Heat-bath dynamics of the paths of a 4-state Markov chain

A doubly infinite sequence of the letters a, b, c, d is a stationary Markov chain, whose transition matrix is [[4,1,0,1], [1,3,1,1], [1,3,1,1], [0,2,1,3]]/6. At rate 1 each site is redrawn given all the others. Bound the generator's gap Δ in equilibrium.

All bounds are rounded outwards (lower ones down, upper ones up). The percentage width comes from the printed bounds, as does the percentage after “at least”, which is rounded down.

Minus the generator is H = Σhᵢ, with projectors hᵢ = 1 − (conditional average over site i). In each context, with a dot for that site, the odds of a:b:c:d are
16:1:0:0 in a·a
4:3:0:2 in a·b
0:1:0:1 in a·c
4:1:0:3 in a·d
4:3:1:0 in b·a c·a
1:9:3:2 in b·b c·b
0:3:1:1 in b·c c·c
1:3:1:3 in b·d c·d
0:2:1:0 in d·a
0:2:1:2 in d·b
0:2:1:3 in d·c
0:2:1:9 in d·d
The moves connect all fillings of 2 or more sites, so only constants are invariant.

Path coupling gives Δ ≥ κ if a one-site difference between two copies always heals faster, by κ, than it spreads. The same update rule extends to forbidden configurations, so the copies may pass through those. The difference heals at rate 1, and spreads at the total variation by which it shifts a neighbour's law. When the site beyond is a, b, c, d, that is:
difference | left | right | worst total
a/b | 76/153, 13/30, 13/30, 2/5 | 15/34, 7/15, 3/10, 3/8 | 737/765
a/c | 16/17, 1/2, 1/2, 1/2 | 15/34, 7/15, 3/10, 3/8 | 359/255
a/d | 15/34, 3/8, 3/8, 3/4 | 16/17, 4/9, 1/6, 1/2 | 115/68
b/c | 4/9, 1/15, 1/15, 1/10 | 0, 0, 0, 0 | 4/9
b/d | 5/24, 3/10, 3/10, 7/20 | 1/2, 4/15, 3/10, 3/8 | 17/20
c/d | 1/2, 3/10, 3/10, 1/4 | 1/2, 4/15, 3/10, 3/8 | 1
So κ = 1 − 115/68 = −47/68, which fails.

H² is H plus anticommutators, and only nearby ones can be negative. They obey {hᵢ,hⱼ} ≥ −c(hᵢ + hⱼ), with c the largest canonical correlation below 1 between the two sites, given the rest. The leading cases, one for each nonzero value:
context | joint weights | c²
a··a | [[64,4,0,0], [4,3,1,0], [0,0,0,0], [0,2,1,0]] | 124848x² − 55393x + 144 = 0, x = 0.441
a··b | [[16,12,0,8], [1,9,3,2], [0,0,0,0], [0,6,3,6]] | 1350x² − 455x + 18 = 0, x = 0.291
a··d | [[16,4,0,12], [1,3,1,3], [0,0,0,0], [0,2,1,9]] | 117504x² − 37052x + 1773 = 0, x = 0.256
b··a | [[16,1,0,0], [12,9,3,0], [4,3,1,0], [0,2,1,0]] | 15300x² − 4285x + 9 = 0, x = 0.278
b··b | [[4,3,0,2], [3,27,9,6], [1,9,3,2], [0,6,3,6]] | 11250x² − 2875x + 144 = 0, x = 0.187
b··d | [[4,1,0,3], [3,9,3,9], [1,3,1,3], [0,2,1,9]] | 230400x² − 63440x + 3717 = 0, x = 0.191
d··a | [[0,0,0,0], [8,6,2,0], [4,3,1,0], [0,6,3,0]] | 53/240
d··b | [[0,0,0,0], [2,18,6,4], [1,9,3,2], [0,18,9,18]] | 3/25
d··c | [[0,0,0,0], [0,6,2,2], [0,3,1,1], [0,6,3,9]] | 61/600
d··d | [[0,0,0,0], [2,6,2,6], [1,3,1,3], [0,6,3,27]] | 17/96
So c ≤ 0.665: H² ≥ (1 − 2c)H has coefficient −0.33 and fails.

The transfer matrix on a, b, c, d is [[4,1,0,1], [1,3,1,1], [1,3,1,1], [0,2,1,3]]/6. From x(3x − 1)(2x − 1)(x − 1) = 0 its top eigenvalue is 1, with left vector (2, 3, 1, 2) and right (1, 1, 1, 1). So P(aa) = 1/6, P(ab) = 1/24, P(ad) = 1/24, P(ba) = 1/16, P(bb) = 3/16, P(bc) = 1/16, P(bd) = 1/16, P(ca) = 1/48, P(cb) = 1/16, P(cc) = 1/48, P(cd) = 1/48, P(db) = 1/12, P(dc) = 1/24, P(dd) = 1/8.

Upper bounds. A test function Σₓe^(ikx)uₓ gives Δ ≤ f/S, its Dirichlet form over its variance, per site. Below, [w] is 1 where the string w occurs and 0 elsewhere. For u = [a] at k = 0, f sums probability × rate × |change|² over one direction of each move that contributes: a(b→a)a 1/144 × 16/17 × 1; a(b→a)b 1/48 × 4/9 × 1; a(b→a)d 1/144 × 1/2 × 1; a(d→a)b 1/72 × 4/9 × 1; a(d→a)d 1/48 × 1/2 × 1; b(b→a)a 1/32 × 1/2 × 1; b(b→a)b 3/32 × 1/15 × 1; b(b→a)d 1/32 × 1/8 × 1; b(c→a)a 1/96 × 1/2 × 1; b(c→a)b 1/32 × 1/15 × 1; b(c→a)d 1/96 × 1/8 × 1; b(d→a)b 1/48 × 1/15 × 1; b(d→a)d 1/32 × 1/8 × 1; c(b→a)a 1/96 × 1/2 × 1; c(b→a)b 1/32 × 1/15 × 1; c(b→a)d 1/96 × 1/8 × 1; c(c→a)a 1/288 × 1/2 × 1; c(c→a)b 1/96 × 1/15 × 1; c(c→a)d 1/288 × 1/8 × 1; c(d→a)b 1/144 × 1/15 × 1; c(d→a)d 1/96 × 1/8 × 1. S is the Fourier sum of the covariances at all distances. The best few distinct bounds from each length of string, with k the best multiple of π/2 or π/3 for each u:
u | mean | covariance at distance 0, 1, … | k | S | f | Δ ≤
[a] | 1/4 | 3/16, 5/48, 1/18 | 0 | 5/8 | 0.0888 | 0.143
[a] − [b] | −1/8 | 39/64, 15/64, 65/576 | 0 | 73/48 | 0.395 | 0.260
[a] − [c] | 1/8 | 23/64, 29/192, 5/64 | 0 | 47/48 | 0.214 | 0.219
[a] − [d] | 0 | 1/2, 1/4, 1/8 | 0 | 3/2 | 0.276 | 0.184
[aa] | 1/6 | 5/36, 1/12, 5/108 | 0 | 1/2 | 917/11016 | 0.167
[dd] | 1/8 | 7/64, 3/64, 1/64 | 0 | 1/4 | 263/1920 | 263/480
Optimizing u on 2, 3, 4, 5 sites (10, 35, 123, 432 parameters, 1 s) gives Δ ≤ 0.136, 0.128, 0.126, 0.125 at k = 0.

Lower bounds. Let εₘ be the least nonzero level of m consecutive terms with the worst fixed boundary. Terms more than 1 apart commute, so their products are ≥ 0, and ‖h‖ ≤ 1. Squaring the block and adding its translates, as Knabe did, then gives Δ ≥ (mεₘ − 1)/(m − 1), which no length below makes positive. A semidefinite program also finds a γ for which H² − γH splits into positive m-term pieces and positive distant products, so Δ ≥ γ.
m | largest matrix | εₘ ≥ | that boundary | unknowns in the program | γ | seconds
2 | 14 | 0.3358 | a…a | 54 | fails (≈ −0.0054) | 0.07
3 | 49 | 0.2145 | a…a | 877 | 0.0807 | 0.8
4 | 172 | 0.1661 | a…a | – | not run | 0.1

So 0.0807 ≤ Δ ≤ 0.125, a width of 35% of the upper bound. The level ε₄ exceeds Δ by at least 32%.